Temple's bound for HeH₄⁵⁺ as a piece of the face-centred cubic lattice

Nuclei 1–5, of charges 2, 1, 1, 1, 1, are fixed at (0,1,1), (1,1,0), (2,1,1), (3,0,1) and (3,2,1), in units of 2/√2. An electron in ℝ³, at distances r₁, …, r₅ from them, has H = −½Δ − 2/r₁ − 1/r₂ − 1/r₃ − 1/r₄ − 1/r₅ in atomic units. We enclose its ground energy E from a trial function's mean ⟨H⟩ and variance σ².

Bounds are rounded outwards (lower ones down, upper ones up), and gaps come from the printed numbers. Each basis's ⟨H⟩ and Eckart's numerator are rounded up, and ρ and Eckart's denominator down.

The point group Cs makes the sites within {4,5} equivalent. The distances, which the sums use unrounded, are
site | to 1 | to 2 | to 3 | to 4 | to 5 | others' charge/distance, summed | ⟨H⟩ in its 1s orbital
1 | 0 | 2 | 2.83 | 4.47 | 4.47 | 1.30 | −3.30
2 | 2 | 0 | 2 | 3.46 | 3.46 | 2.08 | −2.49
3 | 2.83 | 2 | 0 | 2 | 2 | 2.21 | −2.62
4 | 4.47 | 3.46 | 2 | 0 | 2.83 | 1.59 | −2.06

The ground state has no node, so the group leaves it unchanged, and all trial functions below are invariant too. If ρ is at most the next level of that symmetry, then ⟨(H−E)(H−ρ)⟩ ≥ 0, so E ≥ ⟨H⟩ − σ²/(ρ − ⟨H⟩) once ⟨H⟩ < ρ. Birman–Schwinger with N Sturmian shells on each of the 5 sites and a bounded tail certifies these floors under the first three such levels:
N | lowest | second | third | time
2 | −5.56 | −3.69 | −3.59 | 20 ms
4 | −4.03 | −2.82 | −2.46 | 30 ms
6 | −3.60 | −2.74 | −2.31 | 70 ms
8 | −3.46 | −2.72 | −2.28 | 0.3 s
11 | −3.390 | −2.703 | −2.260 | 2.9 s
So take ρ = −2.71.

As a first trial function u, add up
3e^(−0.4r₁²) + 10e^(−3r₁²);
e^(−3r₂²).
With T = −½Δ and V = T − H, normalized u has ⟨T⟩ = 1.660, ⟨V⟩ = 4.844, ‖Tu‖² = 8.80, 2⟨Tu,Vu⟩ = 27.82 and ⟨V²⟩ = 33.92. So ⟨H⟩ is in [−3.184, −3.183] and σ² = ‖Hu‖² − ⟨H⟩² ≈ 8.80 − 27.82 + 33.92 − 10.14, from unrounded integrals, is at most 4.77, which gives E ≥ −3.184 − 4.77/0.473 ≥ −13.3.

Now give each site Gaussians with exponents 0.08×2.5ʲ, j = 0–31 for s, 1–10 for p, 1–6 for d and 2–4 for f, and keep their combinations of that symmetry; the interval integrals take 7.0 s. Temple uses the Ritz vector, and Lehmann's bound is Temple's maximized over the basis, which grows in j or in angular momentum, whichever gives the smaller σ². The split is the percentage of σ² within 0.06 of a site, from 0.06 to 0.6, and beyond 0.6 (uncertified).
basis | size | ⟨H⟩ | σ² ≤ | split | Temple | Lehmann | its gap/(−E)
s, j≤3 | 16 | −3.121 | 3.48 | 36/54/10 | −11.59 | −8.19 | 152%
s, j≤6 | 28 | −3.314 | 2.99 | 84/14/2 | −8.27 | −5.78 | 74%
s, j≤10 | 44 | −3.321 | 0.646 | 92/2/6 | −4.38 | −4.10 | 23%
s, j≤15 | 64 | −3.321 | 0.110 | 57/7/36 | −3.51 | −3.50 | 5.4%
s, j≤20 | 84 | −3.3212 | 0.0532 | 12/14/74 | −3.409 | −3.395 | 2.2%
sp, j≤20 | 174 | −3.3400 | 0.0108 | 59/6/35 | −3.358 | −3.356 | 0.48%
sp, j≤25 | 194 | −3.34003 | 0.00514 | 14/12/74 | −3.3482 | −3.3467 | 0.20%
spd, j≤25 | 278 | −3.34077 | 0.00101 | 64/6/30 | −3.3424 | −3.3423 | 0.046%
spd, j≤31 | 302 | −3.340779 | 0.000416 | 15/14/71 | −3.34144 | −3.34129 | 0.015%
spdf, j≤31 | 359 | −3.340808 | 0.000116 | 39/12/49 | −3.34100 | −3.34097 | 0.0048%
In the last row Temple's bound is 0.000116/0.631 ≈ 0.00018 under ⟨H⟩, and beats the Sturmian floor −3.390.

Raising the top exponent from 763 to 74506 divides σ² by 5.9 and lifts Temple's bound by 0.87, while the unrounded ⟨H⟩ moves by 3×10⁻⁵. A missing cusp costs variance in proportion to (charge × ψ)² at the site. The best ψ has |ψ| = 1.5 at {1}, |ψ| = 0.15 at {2}, |ψ| = 0.065 at {3} and |ψ| = 0.0062 at {4,5}, which, counting every site, predicts shares of 100%, <1%, <1% and <1%; within 0.06 of the sites, the row s, j≤10 has 100%, <1%, <1% and <1%. In the row s, j≤6, Lehmann's vector cuts Temple's error, measured from −3.340808, 2.0-fold although only 43% of it is the wanted state; 55% is the last row's second Ritz state, at −2.69.

Leaving out some of the 359 functions moves the two unrounded bounds as follows:
left out | ⟨H⟩ rises by | Lehmann falls by
j>10 | 2.9×10⁻⁵ | 0.42
exponents up to 0.2 | 0.00015 | 0.00067
p | 0.0033 | 0.021
d | 0.00054 | 0.0038
f | 2.9×10⁻⁵ | 0.00032
those on {1} | 0.40 | 0.37
those on {2} | 0.0023 | 0.0050
those on {3} | 0.00044 | 0.00039
those on {4,5} | 9.1×10⁻⁶ | 3.0×10⁻⁵

The second level's floor from N = 2, −3.69, is under E itself and can't serve as ρ. With ρ = −2.82 from N = 4, Temple's last gap would be 0.00022 in place of 0.00018. Lehmann's method with two levels under ρ = −2.26 gives E ≥ −3.34090. Its floor for the second level of this symmetry, with the second Ritz value, puts that level in [−2.69403, −2.69391], which is [0.64677, 0.64699] above E. By Eckart's inequality, at most (⟨H⟩ − E)/(ρ − E) ≤ 9.2×10⁻⁵/0.630 ≤ 0.00015 of the last Ritz vector's squared norm lies outside the true state. Altogether −3.3409 ≤ E ≤ −3.340808.